Partition function of an Ising spin glass on a 2×2×3 cubic block

Spins σ = ±1 on sites a to l have H = −ΣJσσ′ over 20 bonds.
J = 1: ac, ae, cd, fj, hl, ij, ik, jl, kl
J = −1: ab, bf, ef, ei, gh
J = 3: cg, fh, gk
J = −3: bd, dh, eg
Bound ln Z at kT = 2.

Bounds are rounded outwards (lower ones down, upper ones up), and the gaps between them come from the printed numbers.

As a trial state, keep only the tree ab, bd, cg, dh, eg, fh, gk, hl, ij, ik, jl. Correlations multiply along it, with t₁ = tanh(1/2) = 0.4621 and t₃ = tanh(3/2) = 0.9051, so the other bonds' J⟨σσ⟩ are: ac via bdhljikg, −t₁⁵t₃⁴; ae via bdhljikg, t₁⁵t₃⁴; bf via dh, −t₃³; cd via gkijlh, −t₁⁴t₃³; ef via gkijlh, t₁⁴t₃³; ei via gk, t₁t₃²; fj via hl, t₁²t₃; gh via kijl, −t₁⁴t₃; kl via ij, t₁³. Gibbs–Bogoliubov adds (t₁³ + t₁²t₃ + t₁t₃² − t₃³ − t₁⁴t₃)/T to 12 ln 2 + 5 ln cosh(1/2) + 6 ln cosh(3/2), so ln Z ≥ 13.994. Retuning the tree's correlations gives 14.188, with ik moving most, to 0.79.

If a random tree contains each bond with probability ρ, then H is the mean of tree models with couplings J/ρ, and convexity bounds ln Z from above. With the two trees
ab, ae, bd, cg, dh, ef, fj, gk, ik, jl, kl
ac, bf, cd, dh, eg, ei, fh, gh, gk, hl, ij
equally likely, ln Z ≤ 12 ln 2 + 7 ln cosh(1) + 2 ln cosh(3) + 2 ln cosh(3/2) ≤ 17.684. Weighting all spanning trees by Π|J| makes ρ = |J| times the effective resistance: it runs from about 0.34 on gh to about 0.77 on gk. The unrounded values give 17.558.

Any n sites can hold Σρ ≤ n − 1, and within that limit the best ρ evens out |J|/ρ. Taking the densest part each time, and then contracting it, gives the bonds among b, d, f, h, with Σ|J| = 10 for three tree bonds; then ab, ac, ae, cd, cg, ef, eg, gh, gk, with Σ|J| = 15 for five tree bonds; then the rest, with Σ|J| = 7 for three tree bonds. So ln Z ≤ 12 ln 2 + 3 ln cosh(5/3) + 5 ln cosh(3/2) + 3 ln cosh(7/6) ≤ 17.319, whatever the signs.

Splitting Z by the relative signs of some spins merges them into one, which feels the sum of their fields. Each line bounds one branch's ln Z with its own best ρ, after any constant ΣJσσ′/T among the merged spins.
d = f: field −4b + c − e + j; 11 ln 2 + ln cosh(2) + 3 ln cosh(3/2) + 2 ln cosh(5/4) + 4 ln cosh(1) ≤ 14.52256
d = −f: field −2b + c + e − 6h − j; 11 ln 2 + ln cosh(3) + 4 ln cosh(3/2) + 2 ln cosh(5/4) + 3 ln cosh(7/6) ≤ 16.32542
d = f = g: field −4b + 4c − 4e − h + j + 3k; 10 ln 2 + 3 ln cosh(2) + 2 ln cosh(3/2) + 4 ln cosh(1) ≤ 14.3525
d = f = −g: field −4b − 2c + 2e + h + j − 3k; 10 ln 2 + ln cosh(2) + ln cosh(3/2) + 3 ln cosh(7/6) + 4 ln cosh(1) ≤ 12.5453
d = −f = g: field −2b + 4c − 2e − 7h − j + 3k; 10 ln 2 + ln cosh(7/2) + ln cosh(2) + ln cosh(3/2) + 6 ln cosh(7/6) ≤ 15.3162
d = −f = −g: field −2b − 2c + 4e − 5h − j − 3k; 10 ln 2 + ln cosh(5/2) + ln cosh(2) + ln cosh(3/2) + 6 ln cosh(7/6) ≤ 14.3220
The table sums Z over these branches and those of further splits, giving each its own retuned tree for the lower bound. The spins are picked greedily for the upper bound, in an untimed search. Gaps are relative to ln Z − 12 ln 2, which by enumeration is 6.278.
spins merged | ln Z ≥ | ln Z ≤ | gap | time
df | 14.221 | 16.478 | 36% | 0.1 s
dfg | 14.456 | 15.912 | 23% | 0.2 s
dfga | 14.498 | 15.253 | 12% | 0.3 s
dfgal | 14.559 | 14.791 | 3.7% | 0.5 s
dfgali | 14.596 | 14.597 | 0.016% | 0.09 s

Of eleven rings of 4 bonds, abfe, acge, bdhf, efhg and ghlk are frustrated. Enumeration gives the levels −24 (×2), −22 (×12), −20 (×20), −18 (×34), … and ln Z = 14.596. Bethe's choice ρ = 1 gives 15.132, which the bounds already show to be too high. At other temperatures, without branching, ln Z is bounded as follows.
T | tree ≥ | exact | reweighted ≤
8 | 8.76 | 8.83 | 9.05
4 | 10.01 | 10.24 | 11.04
1 | 25.19 | 25.41 | 32.74
1/2 | 48.77 | 48.80 | 64.70